Extended Bose–Hubbard model on the stacked honeycomb lattice at filling 1/2

Each site of the infinite stacked honeycomb lattice (honeycomb layers directly above one another) holds any number of bosons, n = b†b. A site has 3 in-plane bonds and 2 interlayer bonds.
H = −Σ_in-plane K_ij − ¼ Σ_interlayer K_ij + 5 Σ_in-plane n_i n_j + (5/4) Σ_interlayer n_i n_j + Σ u_i, with K_ij = b_i†b_j + h.c. and u = 6n(n − 1).
Bound e, the lowest energy per site at mean density ⟨n⟩ = 1/2.

Bounds and percentage ranges are rounded outwards (lower ends down, upper ends up). Gaps and other percentages come from the printed numbers.

Anderson's bound writes H as a sum of overlapping cluster Hamiltonians h, each at least its lowest level. Single bonds need no chemical potential here. Each h conserves N = Σ n, so small N can be diagonalized (levels at or near the minimum are rounded down, to certified floors). For the tail of large N, h is bounded by a sum of one-site floors, since ±K_ij ≤ n_i + n_j, and n_i n_j ≥ 0.
An in-plane bond has h = −K₁₂ + 5n₁n₂ + (2/7)(u₁ + u₂). On |1, 1⟩, |2, 0⟩ (symmetrized) it is [5, −2; −2, 24/7]. For N = 0…2 the lowest levels are 0, −1.0001, 2.065. For whole n the floor is (12/7)n² − (19/7)n ≥ 2n − 3 on each end, so h ≥ 2N − 6, which is at least 0 from N = 3 on.
An interlayer bond has 1/4 times the h of an in-plane bond.
So e ≥ 3/2 × (−1.0001) − 0.2501 ≥ −1.751.

For the star of bonds around a site, let h be 0.43u − 3.64n at the centre, plus the mean of 0.51u − 3.21n − 1.5K + 7.5n n_centre over its 3 in-plane neighbours, plus the mean of 0.06u − 0.45n − 0.25K + 1.25n n_centre over its 2 interlayer neighbours. For N = 0…4 the lowest levels are 0, −3.9124, −3.9122, −3.657, −3.754, and none is below −3.9119 from there to N = 18. For whole n the floor is 2.58n² − 7.97n ≥ 1.4n − 8.42 on the centre, 1.02n² − 2.59n ≥ 1.4n − 3.9 on each of 3 tips and 0.18n² − 0.53n ≥ 1.4n − 5.15 on each of 2 tips, so h ≥ 1.4N − 30.42, which is at least −3.82 from N = 19 on. The stars add up to H with u replaced by u − 7.3n, so e ≥ 3.65 − 3.9124 ≥ −0.263.

Trial states bound e from above. The best Gutzwiller product of one-site states that was found has n = 0 on 2 of 4 sites, and n = 1 on 2 of 4 sites. On-site energy 0, neighbours' interaction 0 and hopping 0 give, allowing 0.001 for rounding errors, e ≤ 0.001. Products of clusters of 2 sites, holding 1/3 of the in-plane bonds, give −0.039. Those of 4 sites, holding 1/2 of the in-plane bonds, give −0.060.

In the table, a cluster's bonds first have equal weights within a class, each with its share of its ends. Then each u, n, K_ij and n_i n_j gets its own weight. The chemical potential is optimized for every entry. Sectors up to the listed N are certified one by one, on symmetric states, which hold the lowest level by Perron–Frobenius. A double star is a bond and every bond that touches it. An asterisk means that the tail's floor is reached, so a higher N could do better. Gaps from the reweighted bounds to −0.060 are relative to T = 0.122, the size of the hopping energy in the cluster product.
clusters | sites | N ≤ | states in the largest sector | e ≥ (equal) | e ≥ (reweighted) | gap | seconds
bonds | 2, 2 | 24 | 13 | −1.751 | −1.751 | 1386% | 0.2
4-rings | 4 | 6 | 24 | −1.240 | −1.240 | 967% | 0.04
stars | 6 | 18 | 4330 | −0.265 | −0.263* | 166% | 3
two 4-rings on one bond | 6, 6 | 18 | 8536 | −0.792 | −0.434 | 307% | 6
double stars | 10, 10 | 14 | 58690 | −1.220* | −0.403* | 281% | 25

For the stars, leaving the weights of n or of u unoptimized gives −0.263 or −0.265. With all weights free, also making equivalent sites agree on every P(n) up to n = 4 gives −0.262. Thus −0.262 ≤ e ≤ −0.060, and the Gutzwiller bound is too high by 50% to 216% of T.

With the hopping scaled by s, using reweighted stars:
s | e ≥ | Gutzwiller e ≤ | its largest |⟨b⟩|
1/4 | −0.016 | 0.001 | 0
1/2 | −0.063 | 0.001 | 0
3/4 | −0.144 | 0.001 | 0
5/4 | −0.425 (limited by the tail) | 0.001 | <0.01
3/2 | −0.664 | −0.00009 | 0.23
2 | −1.420 | −0.431 | 0.72
As e is concave in s, the true hopping energy at s = 1 is at least (−0.664 + 0.06)/0.5 = −1.208 and at most (−0.06 + 0.016)/0.75 < −0.058.